Effective mass along ∇x from the ground state's density, in a square lattice with plane group p4gm

In the infinite continuum, H = −∇² + (∇²√ρ)/√ρ has ground state √ρ, where

ρ = 1 + 0.2 C₁ + 0.2 C₂ − 0.3 C₃
C₁ = cos x cos y
C₂ = sin 2x sin y − sin x sin 2y
C₃ = sin 3x sin 2y − sin 2x sin 3y

For small k along ∇x the lowest band is φ|k|². Bound φ = m/m*, which is also a mean-field condensate's superfluid fraction at this density.

Bounds are rounded outwards (lower ones down, upper ones up). Percentages come from the printed numbers.

For periodic u, the state √ρ exp(iκ(x + u)) has energy κ²J, where J = ⟨ρ|∇(x + u)|²⟩ is a mean over the cell. The best u is exact to order κ², so φ = min J. Subdividing the cell proves 0.1 ≤ ρ ≤ 1.65, so φ ≥ 0.1. By Cauchy–Schwarz, any conserved current also gives a lower bound. A uniform one gives φ ≥ 1/⟨1/ρ⟩ ≥ 0.83, and straight streamlines (Leggett) the mean of each line's harmonic mean, φ ≥ 0.85. At fixed x, ρ averages to 1, so no u(x) improves on φ ≤ 1.

Any u has a residual r = ∇·ρ∇(x + u), and correcting it would lower J by exactly ⟨r (−∇·ρ∇)⁻¹ r⟩. Replacing ρ there by its extremes puts the minimum between J − R/0.1 and J − R/1.65, where R = ⟨r (−∇²)⁻¹ r⟩. These 28 waves are needed, with −∇²f = tf:

wave | t | mean square
f₁ = sin x cos y | 2 | 1/4
f₂ = cos 2x sin y | 5 | 1/4
f₃ = cos x sin 2y | 5 | 1/4
f₄ = cos 3x sin 2y | 13 | 1/4
f₅ = cos 2x sin 3y | 13 | 1/4
f₆ = sin y | 1 | 1/2
f₇ = sin 2x | 4 | 1/2
f₈ = sin 2x cos 2y | 8 | 1/4
f₉ = sin 3y | 9 | 1/2
f₁₀ = sin 3x cos y | 10 | 1/4
f₁₁ = sin x cos 3y | 10 | 1/4
f₁₂ = sin 4x | 16 | 1/2
f₁₃ = cos 4x sin y | 17 | 1/4
f₁₄ = cos x sin 4y | 17 | 1/4
f₁₅ = sin 3x cos 3y | 18 | 1/4
f₁₆ = sin 4x cos 2y | 20 | 1/4
f₁₇ = sin 2x cos 4y | 20 | 1/4
f₁₈ = cos 4x sin 3y | 25 | 1/4
f₁₉ = cos 3x sin 4y | 25 | 1/4
f₂₀ = sin 5x cos y | 26 | 1/4
f₂₁ = sin x cos 5y | 26 | 1/4
f₂₂ = sin 4x cos 4y | 32 | 1/4
f₂₃ = sin 5x cos 3y | 34 | 1/4
f₂₄ = sin 3x cos 5y | 34 | 1/4
f₂₅ = sin 6x | 36 | 1/2
f₂₆ = sin 5x cos 5y | 50 | 1/4
f₂₇ = sin 6x cos 4y | 52 | 1/4
f₂₈ = sin 4x cos 6y | 52 | 1/4

∇x·∇C₁ = −f₁, ∇x·∇C₂ = 2 f₂ − f₃ and ∇x·∇C₃ = 3 f₄ − 2 f₅. So u = 0 has r = −0.2 f₁ + 0.4 f₂ − 0.2 f₃ − 0.9 f₄ + 0.6 f₅ and R = 0.2²×(1/4)/2 + 0.4²×(1/4)/5 + 0.2²×(1/4)/5 + 0.9²×(1/4)/13 + 0.6²×(1/4)/13 ≈ 0.03750, giving 0.625 ≤ φ ≤ 0.978, which gains nothing from below. Next vary u in f₁, f₂, f₄ and f₅.

−∇·(C₁∇f₁) = (1/2) f₇ + f₈
−∇·(C₂∇f₁) = (1/4) f₂ + (1/4) f₃ − (5/4) f₄ + (5/4) f₅ + (1/4) f₆ − (3/4) f₉
−∇·(C₃∇f₁) = −(3/4) f₂ + (3/4) f₃ + (1/4) f₄ + (1/4) f₅ − (3/4) f₁₃ − (3/4) f₁₄ − (7/4) f₁₈ + (7/4) f₁₉
−∇·(C₁∇f₂) = f₃ + 2 f₄
−∇·(C₂∇f₂) = (1/4) f₁ − (5/4) f₁₀ − (5/4) f₁₁ + 2 f₁₂ + (9/4) f₁₅ − (5/2) f₁₆
−∇·(C₃∇f₂) = −(3/4) f₁ − (1/4) f₁₁ − (3/2) f₁₆ + (9/4) f₂₀ + 3 f₂₂ − (13/4) f₂₃
−∇·(C₁∇f₄) = 2 f₂ + 3 f₅ + (7/2) f₁₃ + (9/2) f₁₈
−∇·(C₂∇f₄) = −(5/4) f₁ + (3/2) f₇ + (9/4) f₁₁ − 3 f₁₂ − (7/2) f₁₇ + (17/4) f₂₀ + 5 f₂₂ − (21/4) f₂₃
−∇·(C₃∇f₄) = (1/4) f₁ − (13/4) f₂₀ − (13/4) f₂₁ + (9/2) f₂₅ + (25/4) f₂₆ − (13/2) f₂₇
−∇·(C₁∇f₅) = 2 f₃ + 3 f₄ + (7/2) f₁₄ + (9/2) f₁₉
−∇·(C₂∇f₅) = (5/4) f₁ − (9/4) f₁₀ + (7/2) f₁₆ − (17/4) f₂₁ − 5 f₂₂ + (21/4) f₂₄
−∇·(C₃∇f₅) = (1/4) f₁ − 2 f₁₂ + (13/4) f₂₀ − (13/4) f₂₁ − (25/4) f₂₆ + (13/2) f₂₈

With coefficients c₁, c₂, c₄ and c₅, J = 1 + 0.1 c₁ − 0.2 c₂ + 0.45 c₄ − 0.3 c₅ + 0.5 c₁² + 0.1375 c₁c₂ − 0.1625 c₁c₄ + 0.0875 c₁c₅ + 1.25 c₂² + 0.2 c₂c₄ + 3.25 c₄² + 0.3 c₄c₅ + 3.25 c₅². Near its minimum, u = −0.13 f₁ + 0.09 f₂ − 0.08 f₄ + 0.05 f₅ has J ≈ 0.95899 and
r = 0.0005 f₁ + 0.01775 f₂ − 0.26075 f₃ + 0.03175 f₄ + 0.02075 f₅ + 0.0065 f₆ + 0.037 f₇ + 0.026 f₈ − 0.0195 f₉ + 0.045 f₁₀ + 0.05175 f₁₁ − 0.114 f₁₂ + 0.08525 f₁₃ − 0.00575 f₁₄ − 0.0405 f₁₅ − 0.0305 f₁₆ − 0.056 f₁₇ + 0.14025 f₁₈ − 0.11325 f₁₉ + 0.2555 f₂₀ + 0.07175 f₂₁ + 0.211 f₂₂ − 0.17175 f₂₃ − 0.0525 f₂₄ − 0.108 f₂₅ − 0.24375 f₂₆ + 0.156 f₂₇ + 0.0975 f₂₈.
Then R ≈ 0.00659 (its largest parts being 52% from f₃, 9.5% from f₂₀ and 6.2% from f₁₂), so 0.893 ≤ φ ≤ 0.955. The best u has the symmetry of ∇x·∇ρ, and all such waves up to a cutoff give:

symmetrized waves in u | J ≤ | φ ≥ | φ ≤ | width/(1 − φ) | time
11 with t ≤ 13 | 0.956 | 0.921 | 0.954 | 65% | 1 ms
25 with t ≤ 32 | 0.953 | 0.935 | 0.952 | 34% | 1 ms
56 with t ≤ 72 | 0.9500 | 0.9468 | 0.9498 | 5.9% | 1 ms
124 with t ≤ 157 | 0.94940 | 0.94909 | 0.94939 | 0.59% | 2 ms
273 with t ≤ 346 | 0.949333 | 0.949314 | 0.949332 | 0.036% | 5 ms
401 with t ≤ 509 | 0.9493285 | 0.9493257 | 0.9493284 | 0.0053% | 9 ms

So 1.0533762 ≤ m*/m ≤ 1.0533793. Second order in ρ − 1 gives 1 − 0.03750, which is provably too high, by about 26% of 1 − φ.

Changing the modulation gives:

ρ | second order | certified φ
1 + 0.1 C₁ + 0.1 C₂ − 0.15 C₃ | 0.9906 | [0.9896, 0.9897]
1 − 0.1 C₁ − 0.1 C₂ + 0.15 C₃ | 0.9906 | [0.9911, 0.9912]
1 + 0.2 C₂ − 0.3 C₃ | 0.9675 | [0.9640, 0.9641]
1 + 0.2 C₁ − 0.3 C₃ | 0.9725 | [0.9697, 0.9698]
1 + 0.2 C₁ + 0.2 C₂ | 0.9850 | [0.9842, 0.9843]